Weighted cluster bounds for the Hubbard model on the diamond lattice at n = 1

Spin-½ electrons move on an infinite three-dimensional lattice with sites A and B in each cell. Each cell's bonds, with the far end's cell offset in brackets, are A–B, B–A(1,0,0), B–A(0,1,0), B–A(0,0,1). Each site has four bonds.

  H = −Σ_bonds t T_ij + Σ_sites (U/2) q_i²,

with T_ij = Σ_σ (c†_iσ c_jσ + h.c.) and q_i = n_i − 1. Here t = 1 and U = 10. There is n = 1 electron per site, and e is the ground-state energy per site. How well do clusters of 2 to 8 sites, and stars, bound e from below?

Bounds are rounded outwards (lower ones down, upper ones up), and levels are rounded down unless marked “about”; a tiny safety margin can shift even round values. Unless stated otherwise, gaps and percentages come from the printed numbers.

Single bonds. Sharing each site's terms equally among its bonds writes H as a sum of two-site operators h.
  4 per cell: h = −T_12 + 1.25(q_1² + q_2²). Its covalent and even ionic singlets form [[0, −2], [−2, 2.5]]. With N = 0 to 4 electrons the lowest levels are 2.5, 0.25, 1.25 − 0.25√89 ≥ −1.1085, 0.25 and 2.5.
The minima add, so e ≥ 4 × (−1.1085)/2 = −2.2170.

Stars. Give each site its own terms and half of each of its bonds. Its neighbours then enter through a single orbital 2, with hopping ½√(Σt²).
  Σt² = 4 × 1², so h = −T_12 + 5 q_1², with lowest levels 5, 2.5 − 0.5√29 ≥ −0.1926, 2.5 − 0.5√41 ≥ −0.7016, 2.5 − 0.5√29 ≥ −0.1926 and 5 for N = 0 to 4.
So e ≥ 2 × (−0.7016)/2 = −0.7016.

Upper bounds come from trial states. Uncorrelated sites, filled at random so as to minimize just the on-site terms, have energy 0. A Hartree–Fock state (local spins up to 0.46, hardly any net spin) gives e ≤ −0.3882. Separate rods holding 3/4 of the bonds, in matrix-product states of bond dimension 50, give e ≤ −0.3342. A gap is the distance from a lower bound to −0.3882, relative to the energy 0.3882 gained over the uncorrelated sites.

Anderson's clusters. Averaging a ground state over the lattice's symmetries keeps its energy and gives equivalent terms equal means. All sites are equivalent. So if a cluster operator h has the same total coefficient, for each type of term, as one cell of H, then 2e = ⟨h⟩, which is at least the lowest level λ of h over all sectors of particle number and Sᶻ. Particle–hole symmetry makes a chemical potential unnecessary. A cluster's means refer to the lowest state of h, or to a mixture if there are several. The table gives the lower bound on e when each total is shared equally, and when the shares are optimized. Sites are named by position, so B100 is site B of cell (1,0,0).
row | sites | shape | bonds | largest sector | equal weights | optimized | gap | seconds
(a) | A000 B000 A001 | path | 2 | 9 | −1.3940 | −1.2361 | 218% | <0.1
(b) | A000 B000 A001 A010 | star | 3 | 36 | −1.1316 | −0.8721 | 125% | <0.1
(c) | A000 B000 A001 A010 A100 | star | 4 | 100 | −1.0001 | −0.6771 | 74% | <0.1
(d) | B000 A001 B001 A010 B010 A011 | 6-ring | 6 | 400 | −1.0293 | −1.0293 | 165% | <0.1
(e) | A000 B000 A001 B001 A010 A100 | tree | 5 | 400 | −1.0590 | −0.6658 | 72% | 0.4
(f) | A001 B001 B010 A011 B100 A101 A110 | 6-ring, one dangling site | 7 | 1225 | −0.9727 | −0.8258 | 113% | 1
(g) | A001 B001 A002 B010 A011 B011 A101 | tree | 6 | 1225 | −1.0039 | −0.6479 | 67% | 1
(h) | B000 A001 B001 A010 B010 B100 A101 A110 | 8-ring | 8 | 4900 | −0.9831 | −0.9831 | 153% | 1
(i) | A011 B011 A012 A021 B101 B110 A111 B111 | tree | 7 | 4900 | −0.9556 | −0.6096 | 57% | 3
With equal weights (d), (e), (g) and (h) each lose to some smaller cluster. Optimized, (b) with 4 sites beats every equal-weight row. At equal size, optimized (e) beats (d), (g) beats (f) and (i) beats (h) despite having fewer bonds.

Number the sites as listed, from 1. Row (a) has bonds 12 23. Its optimized weights round to
  h = −4(T_12 + T_23)/2 + 1.53(q_1² + q_3²)/2 + 8.47 q_2².
With 0, 1, 2, … electrons the lowest levels are about 10.00, 0.60, −2.00, −2.472, −2.00, 0.60, 10.00. The proved minimum gives e ≥ −2.4722/2 = −1.2361.

Row (c) has bonds 12 23 24 25. Its optimized weights round to
  h = −4(T_12 + T_23 + T_24 + T_25)/4 + 1.29(q_1² + q_3² + q_4² + q_5²)/4 + 8.71 q_2².
The levels are about 10.00, 0.84, −0.58, −0.85, −1.12, −1.354, −1.12, −0.85, −0.58, 0.84, 10.00. The proved minimum gives e ≥ −1.3541/2 ≥ −0.6771.

Row (e) has bonds 12 23 25 26 34. Its optimized weights round to
  h = −2.82(T_12 + T_25 + T_26)/3 − 1.09 T_23 − 0.09 T_34 + 0.78(q_1² + q_5² + q_6²)/3 + 8.32 q_2² + 0.92 q_3² − 0.02 q_4².
The levels are about 10.00, 1.22, −0.41, −0.91, −1.13, −1.332, −1.331, −1.332, −1.13, −0.91, −0.41, 1.22, 10.00. The proved minimum gives e ≥ −1.3324/2 = −0.6662. A separate certificate, not shown, has less rounded coefficients, and its own minimum over all particle numbers gives −0.6658.

Row (i) has bonds 12 23 24 27 57 67 78. In its certificate, h is the sum over rows of the coefficient times the average of the operators.
operators | equal share | mean at equal shares (uncertified) | optimized coefficient, rounded
T_ij, total −4:
  T_12, T_23, T_24, T_57, T_67, T_78 | 6/7 | 0.84 | −2.87
  T_27 | 1/7 | 0.58 | −1.13
q_i², total 10:
  q_1², q_3², q_4², q_5², q_6², q_8² | 3/4 | 0.09 | 0.82
  q_2², q_7² | 1/4 | 0.25 | 9.18
The levels are about 10.00, 4.16, −0.01, −0.41, −0.80, −0.91, −1.02, −1.11, −1.219, −1.11, −1.02, −0.91, −0.80, −0.41, −0.01, 4.16, 10.00. The proved minimum gives e ≥ −1.2191/2 ≥ −0.6096. Equal weights let ⟨T_12⟩ exceed ⟨T_27⟩ by 0.26, and the optimum brings both to about 0.61.

Reweighting (i) gains 0.3460, or 61% of its gap at equal weights. By the unrounded bounds of separate runs, reweighting only q_i² gives 78% of that gain and only T_ij gives 3%.

The gap 0.2214 of (i) splits among the terms of H by the difference of their uncertified means:
term | coefficient per site | mean in the bound | in the best trial state | part of the gap
T_ij | −2 | 0.611 | 0.378 | 0.466
q_i² | 5 | 0.123 | 0.074 | −0.245

Result: −0.6096 ≤ e ≤ −0.3882, a gap of 57%. The lower bound comes from row (i), as worked above.